A pentagon in the magnetic field B = 2

The vertices are (0, 0), (4, 0), (4, 3), (3, 4) and (0, 2). Bound the lowest eigenvalue λ₁ of the continuum (−i∇ − A)², with curl A = B and hard walls.

Bounds, including that on |A|, are rounded outwards (lower ones down, upper ones up). Percentages come from the printed bounds.

The flux is 2×12.5/2π = 3.98 quanta. Take A = B(−0.5y + 0.8, 0.5x − 1).

corner | A/B | squared
(0, 0) | (0.8, −1) | 1.64
(4, 0) | (0.8, 1) | 1.64
(4, 3) | (−0.7, 1) | 1.49
(3, 4) | (−1.2, 0.5) | 1.69
(0, 2) | (−0.2, −1) | 1.04

So |A| ≤ 1.3B, and by the triangle inequality no √λₙ moves faster than 1.3 per unit of B. If the bound so carried for level n exceeds Ritz value n − 1, Lehmann–Goerisch restores tight lower bounds below n. Each step thus spends at least one level. At B = 0, where Lehmann–Goerisch starts the chain from Liu's bound on a higher level, 1.6367 ≤ λ₁ ≤ 1.6368. Each row carries one bound to the next field, checks it against the Ritz value below it, and encloses λ₁ there.

at the old B | new B | carried bound | Ritz | λ₁
λ₃₀ ≥ 36.70 | 0.02 | (√36.70 − 0.026)² ≥ 36.38 | λ₂₉ ≤ 35.29 | 1.636 to 1.637
λ₂₇ ≥ 32.69 | 0.04 | (√32.69 − 0.026)² ≥ 32.39 | λ₂₆ ≤ 31.54 | 1.637 to 1.638
λ₂₄ ≥ 29.62 | 0.06 | (√29.62 − 0.026)² ≥ 29.33 | λ₂₃ ≤ 28.34 | 1.637 to 1.638
λ₂₃ ≥ 27.63 | 0.08 | (√27.63 − 0.026)² ≥ 27.35 | λ₂₂ ≤ 26.89 | 1.637 to 1.638
λ₂₁ ≥ 26.16 | 0.14 | (√26.16 − 0.078)² ≥ 25.36 | λ₂₀ ≤ 24.46 | 1.640 to 1.641
λ₁₉ ≥ 23.88 | 0.16 | (√23.88 − 0.026)² ≥ 23.62 | λ₁₈ ≤ 23.32 | 1.641 to 1.642
λ₁₈ ≥ 22.88 | 0.26 | (√22.88 − 0.13)² ≥ 21.65 | λ₁₇ ≤ 21.21 | 1.649 to 1.650
λ₁₆ ≥ 20.43 | 0.36 | (√20.43 − 0.13)² ≥ 19.27 | λ₁₅ ≤ 19.02 | 1.661 to 1.662
λ₁₅ ≥ 18.88 | 0.4 | (√18.88 − 0.052)² ≥ 18.43 | λ₁₄ ≤ 18.20 | 1.667 to 1.668
λ₁₄ ≥ 18.09 | 0.48 | (√18.09 − 0.104)² ≥ 17.21 | λ₁₃ ≤ 17.04 | 1.680 to 1.681
λ₁₃ ≥ 16.90 | 0.54 | (√16.90 − 0.078)² ≥ 16.26 | λ₁₂ ≤ 16.05 | 1.692 to 1.693
λ₁₂ ≥ 15.97 | 0.68 | (√15.97 − 0.182)² ≥ 14.54 | λ₁₁ ≤ 14.38 | 1.725 to 1.726
λ₁₁ ≥ 14.32 | 0.76 | (√14.32 − 0.104)² ≥ 13.54 | λ₁₀ ≤ 13.33 | 1.746 to 1.747
λ₁₀ ≥ 13.28 | 0.84 | (√13.28 − 0.104)² ≥ 12.53 | λ₉ ≤ 12.35 | 1.770 to 1.771
λ₉ ≥ 12.32 | 0.96 | (√12.32 − 0.156)² ≥ 11.24 | λ₈ ≤ 11.16 | 1.811 to 1.812
λ₈ ≥ 11.11 | 1.14 | (√11.11 − 0.234)² ≥ 9.604 | λ₇ ≤ 9.503 | 1.881 to 1.882
λ₇ ≥ 9.485 | 1.2 | (√9.485 − 0.078)² ≥ 9.010 | λ₆ ≤ 8.918 | 1.907 to 1.908
λ₆ ≥ 8.899 | 1.44 | (√8.899 − 0.312)² ≥ 7.134 | λ₅ ≤ 7.009 | 2.021 to 2.022
λ₅ ≥ 7.001 | 1.52 | (√7.001 − 0.104)² ≥ 6.461 | λ₄ ≤ 6.366 | 2.063 to 2.064
λ₄ ≥ 6.360 | 1.8 | (√6.360 − 0.364)² ≥ 4.656 | λ₃ ≤ 4.568 | 2.226 to 2.227
λ₃ ≥ 4.563 | 2 | (√4.563 − 0.26)² ≥ 3.519 | λ₂ ≤ 3.198 | 2.35532 to 2.35535

After 21 steps with 486 quintic functions (3.3 s), 2.35532 ≤ λ₁ ≤ 2.35535, a width of 0.0042% of the magnetic shift, which is about 2.35535 − 1.6367 = 0.71865. Also 3.196 ≤ λ₂ ≤ 3.198. The Landau bound λ₁ ≥ B reaches 85% of λ₁, and the diamagnetic bound, which is the field-free 1.6367, reaches 69%. Uncertified, the field-free state has the position covariance C ≈ [0.473, 0.077; 0.077, 0.372], so its shift B² det C/tr C ≈ 0.805 in the best linear gauge is 1.12 times the true one.